Diamagnetism and the Landau bound combined

(a) A particle in the plane has H = Π² + V, where Π = p − A and ħ = 2m = 1. The field curl A is B = r²/2 + 1, and V = r². Enclose its lowest energy E₀ over all angular momenta.
(b) As in (a), with B = r² + 1.
(c) As in (a), with B = 4r² + 1.

Bounds are rounded outwards (lower ones down, upper ones up). Gaps and percentages come from the rounded numbers as printed.

(a) As [Π₁, Π₂] = iB, Π² − B is a square. By the diamagnetic inequality also Π² ≥ div W − W² for any radial field W, with div W = W′ + W/r. Mixing them in shares θ and 1 − θ gives H ≥ U = V + θB + (1 − θ)(div W − W²).

θ = 1 has U = 3r²/2 + 1, and so E₀ ≥ 1.

θ = 0 with W = r has
  U = r² + (2 − r²) = 2
so E₀ ≥ 2.

θ = 1/3 with W = 13r/10 has
  U = r² + (1/3)(r²/2 + 1) + (2/3)(13/5 − 169r²/100) = r²/25 + 31/15
  U − 31/15 = r²/25 ≥ 0
so E₀ ≥ 31/15 > 2.0666.

Upper bound. Take A azimuthal, of size r³/8 + r/2. Radial states see the potential r⁶/64 + r⁴/8 + 5r²/4. The state ψ = e^(−ar²/2) has ⟨rⁿ⁺²⟩/⟨rⁿ⟩ = (n + 2)/(2a), and kinetic energy a. So ⟨H⟩ = a + 3/(32a³) + 1/(4a²) + 5/(4a), which has a minimum near a = 1.34, and a = 4/3 gives E₀ ≤ 4/3 + 81/2048 + 9/64 + 15/16 = 15059/6144 < 2.4511.

So 2.0666 ≤ E₀ ≤ 2.4511, a gap of 23% of ⟨Π²⟩ (1.69). Numerically (uncertified) E₀ ≈ 2.44597. On the same scale the lower bounds 1.0000, 2.0000 and 2.0666 miss it by 86%, 26% and 22%, and the upper by 0.30%.

(b) θ = 1 has U = 2r² + 1, and so E₀ ≥ 1.

θ = 0 with W = r has
  U = r² + (2 − r²) = 2
so E₀ ≥ 2.

θ = 1/2 with W = 17r/10 has
  U = r² + (1/2)(r² + 1) + (1/2)(17/5 − 289r²/100) = 11r²/200 + 11/5
  U − 11/5 = 11r²/200 ≥ 0
so E₀ ≥ 11/5 = 2.2.

Upper bound. Take A azimuthal, of size r³/4 + r/2. Radial states see the potential r⁶/16 + r⁴/4 + 5r²/4. The state ψ = e^(−ar²/2) has ⟨rⁿ⁺²⟩/⟨rⁿ⟩ = (n + 2)/(2a), and kinetic energy a. So ⟨H⟩ = a + 3/(8a³) + 1/(2a²) + 5/(4a), which has a minimum near a = 1.54, and a = 3/2 gives E₀ ≤ 3/2 + 1/9 + 2/9 + 5/6 = 8/3 < 2.667.

So 2.200 ≤ E₀ ≤ 2.667, a gap of 23% of ⟨Π²⟩ (1.99). Numerically (uncertified) E₀ ≈ 2.6495. On the same scale the lower bounds 1.000, 2.000 and 2.200 miss it by 83%, 33% and 23%, and the upper by 0.88%.

(c) θ = 1 has U = 5r² + 1, and so E₀ ≥ 1.

θ = 0 with W = r has
  U = r² + (2 − r²) = 2
so E₀ ≥ 2.

θ = 1/2 with W = 12r/5 has
  U = r² + (1/2)(4r² + 1) + (1/2)(24/5 − 144r²/25) = 3r²/25 + 29/10
  U − 29/10 = 3r²/25 ≥ 0
so E₀ ≥ 29/10 = 2.9.

Upper bound. Take A azimuthal, of size r³ + r/2. Radial states see the potential r⁶ + r⁴ + 5r²/4. Take ψ = (1 + 2r²/3)φ with φ = e^(−5r²/3), so that ψ′/φ = −20r³/9 − 2r. Averaging over the normalized φ², ⟨rⁿ⁺²⟩/⟨rⁿ⟩ = 3(n + 2)/20, so ⟨r²⟩ = 3/10, ⟨r⁴⟩ = 9/50, ⟨r⁶⟩ = 81/500, ⟨r⁸⟩ = 243/1250 and ⟨r¹⁰⟩ = 729/2500. Then
  norm = ⟨4r⁴/9 + 4r²/3 + 1⟩ = 2/25 + 2/5 + 1 = 37/25
  kinetic = ⟨400r⁶/81 + 80r⁴/9 + 4r²⟩ = 4/5 + 8/5 + 6/5 = 18/5
  potential = ⟨4r¹⁰/9 + 16r⁸/9 + 26r⁶/9 + 8r⁴/3 + 5r²/4⟩ = 81/625 + 216/625 + 117/250 + 12/25 + 3/8 = 8991/5000
and E₀ ≤ (18/5 + 8991/5000)/(37/25) = 26991/7400 < 3.648.

So 2.900 ≤ E₀ ≤ 3.648, a gap of 23% of ⟨Π²⟩ (3.19). Numerically (uncertified) E₀ ≈ 3.6231. On the same scale the lower bounds 1.000, 2.000 and 2.900 miss it by 82%, 51% and 23%, and the upper by 0.78%.